24 strictly correlated electrons in a power-law dot

In the continuous plane, 24 electrons have a density ρ ∝ (1 + r²/4)⁻⁴. Pairs at distance d repel with w = 1/d − 1/√(d² + 4). V is the least mean repulsion of any plan, a joint distribution of the 24 positions with density ρ.

Bounds on V are rounded outwards (lower ones down, upper ones up), and percentages come from the printed numbers unless stated otherwise.

A first bound uses only ∫r²ρ = 24·2 = 48. As Σ_{i<j} d² = 24Σ|r_i|² − |Σr_i|², the mean d² of the 276 pairs is at most (2/23)·48 ≈ 4.17, and since w is falling and convex in d², V is at least 276 times w at that d²: V ≥ 38.

Upper bounds. The mean number N(r) within r is 1, 2, … at r = 0.239, 0.343, 0.427, 0.501, 0.569, 0.634, 0.698, 0.761, 0.824, 0.887, 0.952, 1.02, 1.09, 1.16, 1.24, 1.33, 1.43, 1.53, 1.66, 1.81, 2.00, 2.27, 2.75. Cut ρ into 2400 thin annuli of equal weight, deal them into 100 equally likely configurations, optimize each one's angles and rotate it at random. Placing electrons at N(r) = t, 1 + t, 2 + t, … for 0 < t < 1 gives V ≤ 109.908, the zigzag t, 2 − t, 2 + t, 4 − t, 4 + t, … gives 109.659, and annealing the deal gives 109.450 (24 s).

Lower bounds. Suppose w ≥ g = u(r) + u(r′) + Σ_{l≤L} K_l(r, r′) cos lθ at all radii and mutual angles θ, where each kernel K_l is positive semidefinite. Summed over all pairs and self-pairs, its term is a sum of squared multipole moments, which average at least those of ρ (zero for l > 0). So V ≥ 23∫ρu + ½∬ρρK₀ − ½Σ∫ρK_l(r, r). A semidefinite program finds g in 22 radial splines, and interval arithmetic checks it everywhere, lowering it slightly where needed. Gaps to the best plan are relative to its repulsion:
L | unknowns | V ≥ | gap | time | g at r = r′ = 1
0 | 253 | 52.831 | 52% | 6 s | 0.146
1 | 506 | 83.030 | 24% | 10 s | 0.297 + 0.245 cos θ
2 | 759 | 97.204 | 11% | 16 s | 0.411 + 0.415 cos θ + 0.151 cos 2θ
3 | 1012 | 103.906 | 5.1% | 18 s | 0.493 + 0.543 cos θ + 0.252 cos 2θ + 0.092 cos 3θ
4 | 1265 | 106.996 | 2.2% | 33 s | 0.552 + 0.636 cos θ + 0.330 cos 2θ + 0.154 cos 3θ + 0.054 cos 4θ
6 | 1771 | 109.012 | 0.40% | 47 s | 0.622 + 0.752 cos θ + 0.426 cos 2θ + 0.232 cos 3θ + 0.117 cos 4θ + 0.051 cos 5θ + 0.016 cos 6θ
8 | 2277 | 109.259 | 0.17% | 76 s | 0.648 + 0.796 cos θ + 0.465 cos 2θ + 0.265 cos 3θ + 0.145 cos 4θ + 0.073 cos 5θ + 0.033 cos 6θ + 0.012 cos 7θ + 0.003 cos 8θ
12 | 3289 | 109.269 | 0.17% | 130 s | 0.647 + 0.795 cos θ + 0.463 cos 2θ + 0.264 cos 3θ + 0.144 cos 4θ + 0.073 cos 5θ + 0.033 cos 6θ + 0.012 cos 7θ + 0.003 cos 8θ
Terms of g under 0.0005 in size are left out.

So 109.269 ≤ V ≤ 109.450. What follows is uncertified. In the best plan, multipole fluctuations account for 4% of the unrounded gap (l = 1), 3% (l = 2), 4% (l = 3), 3% (l = 4), 4% (l = 5) and 3% (l = 6). The rest is any other l, w − g on the plan's pairs, and discretization.

The bound's derivative approximates the Kantorovich potential v = δV/δρ; a trap −v would balance the repulsion. The last three columns are averages over the best plan, for an electron at r and for the count within r:
r | N(r) | ρ | v − v(4) | outward force | distance to nearest neighbour | count's variance
0.11 | 0.22 | 5.7 | 17.5 | 2.4 | 0.44 | 0.2
0.18 | 0.57 | 5.5 | 17.3 | 3.8 | 0.44 | 0.2
0.44 | 3.17 | 4.7 | 15.6 | 8.3 | 0.45 | 0.2
0.61 | 5.62 | 4.0 | 14.0 | 9.9 | 0.47 | 0.4
0.77 | 8.15 | 3.3 | 12.4 | 11 | 0.51 | 0.5
0.93 | 10.66 | 2.6 | 10.7 | 10 | 0.56 | 0.3
1.1 | 13.14 | 2.0 | 9.05 | 9.5 | 0.60 | 0.5
1.3 | 15.66 | 1.4 | 7.28 | 8.2 | 0.66 | 0.4
1.6 | 18.56 | 0.79 | 5.12 | 6.1 | 0.83 | 0.5
2 | 21.00 | 0.36 | 3.13 | 3.9 | 1.1 | 0.1
3.1 | 23.39 | 0.043 | 0.686 | 1.1 | 1.9 | 0.2
4 | 23.81 | 0.0092 | 0 | 0.48 | 2.6 | 0.2

How closely the rounded series for g follow w at r = r′ = 1 (rounded and not yet lowered, they can slightly exceed it):
θ | w | L = 1 | L = 2 | L = 4 | L = 12
15° | 3.335 | 0.534 | 0.943 | 1.588 | 2.089
30° | 1.448 | 0.509 | 0.846 | 1.241 | 1.387
45° | 0.840 | 0.470 | 0.704 | 0.839 | 0.838
60° | 0.553 | 0.420 | 0.543 | 0.524 | 0.551
75° | 0.394 | 0.360 | 0.388 | 0.349 | 0.395
90° | 0.299 | 0.297 | 0.260 | 0.276 | 0.298
105° | 0.239 | 0.234 | 0.173 | 0.237 | 0.239
120° | 0.199 | 0.175 | 0.128 | 0.196 | 0.199
150° | 0.158 | 0.085 | 0.127 | 0.139 | 0.157
180° | 0.146 | 0.052 | 0.147 | 0.146 | 0.146

Each program's dual is a relaxed pair distribution. In any plan 24 + 2⟨Σ_{i<j} cos lθ⟩ is a mean square, but these distributions need to keep it nonnegative only for l ≤ L:
l | L = 1 | L = 2 | L = 4 | L = 12 | plan
1 | 0.6 | 0.2 | 0.6 | 0.05 | 0.4
2 | −517 | 2.1 | 0.7 | 1.9 | 0.9
3 | 91 | −495 | 2.4 | 0.9 | 2.7
4 | 544 | 116 | 6 | 5 | 4
5 | −85 | 63 | −404 | 9 | 7
6 | −461 | 490 | 146 | 2.1 | 6